Weighted Anderson clusters for a spin-½ Heisenberg strip with four sites and two squares per cell

Each cell n ∈ ℤ has spins aₙ, bₙ, cₙ and dₙ of length ½ (ħ = 1), and

H = Σₙ [aₙ·bₙ + aₙ·cₙ + dₙ·aₙ₊₁ + aₙ·aₙ₊₁ + bₙ·dₙ + cₙ·bₙ₊₁].

Bound the ground-state energy per cell, e, by sharing each coupling among its copies in a finite cluster, equally and then optimally.

Gaps and percentage ranges come from the printed, rounded bounds, and the ranges are rounded outwards (lower ends down, upper ends up).

If the translates of K add up to H, then e is at least K's lowest level. All bounds are verified and rounded outwards. On the consecutive sites a₁, b₁, c₁, d₁, a₂, b₂ (written a₁…b₂), equal shares give

K = (1/2) (a₁·b₁ + a₂·b₂) + a₁·c₁ + d₁·a₂ + a₁·a₂ + b₁·d₁ + c₁·b₂.

The sectors of K begin at −(5 + √37)/4 ≈ −2.771 for total spin 0 (5 multiplets), −2.060 for 1 (9), −0.651 for 2 (5) and 1.5 for 3 (1). So e ≥ −2.771.

On c₁…a₃, equal shares give

K = a₂·b₂ + a₂·c₂ + (1/2) (d₁·a₂ + d₂·a₃) + a₂·a₃ + b₂·d₂ + c₁·b₂.

The sectors of K begin at −2.4482 for total spin ½ (14 multiplets), −2.161 for 3/2 (14), −0.957 for 5/2 (6) and 1.5 for 7/2 (1). So e ≥ −2.449.

The lowest multiplet has ⟨d₁·a₂⟩ = −0.24 and ⟨d₂·a₃⟩ = −0.50. To first order, moving part of a positive coupling to a copy with a higher mean raises the level. Optimizing and rounding gives

K = a₂·b₂ + a₂·c₂ + 0.9 d₁·a₂ + 0.1 d₂·a₃ + a₂·a₃ + b₂·d₂ + c₁·b₂.

The sectors of K begin at −2.402 for total spin ½, −2.247 for 3/2, −1.087 for 5/2 and 1.5 for 7/2. So e ≥ −2.402.

Matrix-product states of bond dimension χ give e ≤ −1.824 (χ = 2), −2.087 (χ = 4), −2.153 (χ = 8), −2.161 (χ = 16) and −2.167 (χ = 32 to 48). For 12 of the 28 clusters tried, picked by their results, the table has the lower bound with equal shares, that level's total spin, and the bound with optimized shares. A gap is the distance to −2.167 as a fraction of |e| ≈ 2.167.

cluster | spins | states | equal shares | total spin | gap | optimized | gap | time
a₁…b₂ | 6 | 64 | −2.771 | 0 | 28% | −2.771 | 28% | 0.01 s
c₁…a₃ | 7 | 128 | −2.449 | ½ | 13% | −2.402 | 11% | 0.02 s
a₁…d₂ | 8 | 256 | −2.503 | 0 | 16% | −2.393 | 10% | 0.04 s
a₁…a₃ | 9 | 512 | −2.466 | ½ | 14% | −2.291 | 5.7% | 0.08 s
a₁…b₃ | 10 | 1024 | −2.486 | 0 | 15% | −2.286 | 5.5% | 0.2 s
a₁…c₃ | 11 | 2048 | −2.425 | ½ | 12% | −2.270 | 4.8% | 0.3 s
b₁…d₃ | 11 | 2048 | −2.358 | ½ | 8.8% | −2.315 | 6.8% | 0.2 s
c₁…a₄ | 11 | 2048 | −2.308 | ½ | 6.5% | −2.258 | 4.2% | 0.2 s
d₁…b₄ | 11 | 2048 | −2.425 | ½ | 12% | −2.270 | 4.8% | 0.2 s
b₁…a₄ | 12 | 4096 | −2.347 | 1 | 8.3% | −2.247 | 3.7% | 0.4 s
a₁…a₄ | 13 | 8192 | −2.360 | ½ | 8.9% | −2.232 | 3.0% | 1 s
d₁…a₅ | 14 | 16384 | −2.309 | 1 | 6.6% | −2.222 | 2.5% | 1 s

So −2.222 ≤ e ≤ −2.167. The lower bound comes from the row d₁…a₅, whose shares are listed below. Optimized, a₁…a₃ already beats the −2.308 of eleven spins with equal shares. The cluster b₁…d₃, which cuts a₁·b₁, a₁·c₁, a₁·a₂, c₀·b₁ on the left and d₃·a₄, a₃·a₄, c₃·b₄ on the right, leaves an optimized gap of 0.148, which is 1.6 times the 0.091 of c₁…a₄, which cuts a₁·c₁, a₁·a₂, b₁·d₁ on the left and a₄·b₄, a₄·c₄, a₄·a₅, c₃·b₄ on the right.

On d₁…a₅, the rounded shares below, listed from left to right, prove e ≥ −2.222. At the optimum, some state of the lowest level gives all copies of a term one mean. The means are uncertified.

term | copies' means at equal shares | new shares | common mean at the optimum | trial state
aₙ·bₙ | −0.32, −0.28, −0.27 | 0.04, 0.56, 0.4 | −0.285 | −0.295
aₙ·cₙ | −0.34, −0.31, −0.42 | 0.13, 0.6, 0.27 | −0.374 | −0.364
dₙ·aₙ₊₁ | −0.37, −0.28, −0.31, −0.56 | 0.09, 0.49, 0.37, 0.05 | −0.368 | −0.364
aₙ·aₙ₊₁ | −0.33, −0.28, −0.33 | 0.35, 0.47, 0.18 | −0.296 | −0.270
bₙ·dₙ | −0.60, −0.38, −0.33 | 0.1, 0.51, 0.39 | −0.447 | −0.438
cₙ·bₙ₊₁ | −0.52, −0.54 | 0.46, 0.54 | −0.452 | −0.438

The classical energy is −1.5, so fluctuations deepen it by 44.4 to 48.2%. Linear spin-wave theory gives −2.1012, above [−2.222, −2.167].

With coupling J on cₙ·bₙ₊₁, the cluster c₁…a₃ has these rounded best shares. The upper bounds use χ ≤ 16.

J | equal-share bound | shares of dₙ·aₙ₊₁ | e ≥ | e ≤
0.25 | −2.126 | 0.75, 0.25 | −2.111 | −1.921
0.5 | −2.213 | 0.75, 0.25 | −2.188 | −1.981
1.5 | −2.739 | 1, 0 | −2.677 | −2.408
2 | −3.059 | 1, 0 | −2.986 | −2.699